Enclosing the natural occupation numbers of GeF⁺

GeF⁺ has a bond of 1.69 Å, with z pointing from Ge to F. Ĥ is the Coulomb Hamiltonian of 10 electrons (30 more are frozen) in 8 orbitals: 8σ² 9σ² 4π⁴ 10σ² of Hartree–Fock (RHF) in cc-pVTZ, and the 3 virtual combinations closest to the STO-3G space. Its rounded integrals define a finite-basis problem, not the continuum one. Energies are in mEh, with totals counted from E(RHF) = −2174.628 Eh. The Fock levels are 8σ −1813 (83% on F), 9σ −997 (68% on F), 4π −894 (94% on F), 10σ −759 (79% on Ge), 5π −198 (95% on Ge) and 11σ 48 (79% on Ge). Percentages are uncertified weights of orbitals on atoms and, below, of vectors in excitations i → a of the RHF determinant (only the largest are listed).

ψ is the lowest of 328 ¹A₁ states (in C₂v), and n₁ ≥ … ≥ n₈ are the eigenvalues of its spin-summed one-electron density matrix. Given sharp floors L under its energy and β under the next level, bound them from the energies E and occupations of trial states φ: the normalized Møller–Plesset wavefunctions through a given order. Bounds are rounded outwards. Widths are taken from the printed bounds; other table entries, intermediate steps and diagnostics use unrounded values.

As an exception, sums of occupations come from their rounded bounds. The margin (±) from Weyl's inequality is rounded up.

The second ¹A₁ level (86% 4π → 5π), rounded down, is β = 272. A verified Cholesky factorization of Ĥ − β plus a rank-one term proves that only ψ lies below it (this step needs the whole matrix, and is not timed below). A converged Temple bound gives L ≈ −51.2624. By Eckart, the angle between φ and ψ has sin²θ ≤ (E − L)/(β − L). Half of any orbital's occupation is a probability, sin²α, and no measurement separates two states by more than their angle, so α moves by at most θ. By min–max this holds for each n_k.

Order 2 lies 3.7319 above L, so θ ≤ arcsin √(3.7319/323.262) ≈ 0.1077. Its n₆ = 0.0267 has α = 0.1157, so ψ's lies between 2 sin²(0.1157 − θ) and 2 sin²(0.1157 + θ), in [0.0001, 0.0982]. Its n₅ = 1.9538 has α = 1.4182, so ψ's lies between 2 sin²(1.4182 − θ) and 2 sin²(1.4182 + θ), in [1.867, 1.996]. Weyl's inequality with the trace distance gives only n₆ = 0.0267 ± 0.215, which does not even prove it positive. The last column divides by the uncertified true n₆ = 0.0392.
φ | dimension | ms to find φ | E − L | θ ≤ | true θ (uncertified) | n₅ of φ | of ψ | n₆ of φ | of ψ | width/n₆
RHF | 1 | <0.1 | 51.3 | 0.410 | 0.24 | 2 | [1.682, 2] | 0 | [0, 0.318] | 8.1
order 1 | 44 | 0.1 | 10.0 | 0.177 | 0.11 | 1.9753 | [1.838, 2] | 0.0163 | [0, 0.140] | 3.6
order 2 | 251 | 0.2 | 3.73 | 0.108 | 0.054 | 1.9538 | [1.867, 1.996] | 0.0267 | [0.0001, 0.0982] | 2.5
order 3 | 328 | 0.2 | 3.34 | 0.102 | 0.037 | 1.9434 | [1.856, 1.991] | 0.0356 | [0.002, 0.110] | 2.8
order 4 | 328 | 0.2 | 5.26 | 0.128 | 0.033 | 1.9390 | [1.821, 1.996] | 0.0369 | [0.0001, 0.1364] | 3.5
order 6 | 328 | 0.3 | 21.3 | 0.260 | 0.057 | 1.9365 | [1.638, 2] | 0.0415 | [0, 0.310] | 7.9
order 8 | 328 | 0.3 | 101 | 0.595 | 0.12 | 1.9355 | [1.020, 2] | 0.0564 | [0, 0.956] | 24

With order 3's θ ≤ 0.102:
occupation | φ's natural orbital | in φ | α | in ψ
n₁ | 88% 8σ | 1.9998 | 1.5611 | [1.975, 2]
n₂, n₃ | 100% 4π | 1.9885 | 1.4950 | [1.937, 2]
n₄ | 81% 9σ | 1.9838 | 1.4806 | [1.927, 2]
n₅ | 91% 10σ | 1.9434 | 1.4018 | [1.856, 1.991]
n₆, n₇ | 100% 5π | 0.0356 | 0.1339 | [0.002, 0.110]
n₈ | 100% 11σ | 0.0247 | 0.1113 | [0.0001, 0.0895]

The weak occupations, from n₆ on, add up to [0.00, 0.31], while 10 less the others gives [0.00, 0.37]. No occupation is proved to lie between 0.02 and 1.98, a common rule for choosing active orbitals, and 8 remain undecided. Lowering L by 0.1 would widen n₆ to [0.001, 0.111], by 1 to [0.0006, 0.1223] and by 10 to [0, 0.217].

Varying Ge–F, with new orbitals, order 3 gives:
Ge–F | E − L | β − L | θ ≤ | n₅ of φ | of ψ | n₆ of φ | of ψ
1.69 Å | 3.34 | 323 | 0.102 | 1.9434 (10σ) | [1.856, 1.991] | 0.0356 (5π) | [0.002, 0.110]
2.00 Å | 9.91 | 211 | 0.219 | 1.9363 (10σ) | [1.700, 2] | 0.0454 (11σ) | [0, 0.261]
2.30 Å | 16.8 | 132 | 0.366 | 1.9206 (10σ) | [1.424, 2] | 0.0770 (11σ) | [0, 0.570]
2.70 Å | 16.9 | 64 | 0.538 | 1.8492 (10σ) | [0.939, 2] | 0.1554 (11σ) | [0, 1.070]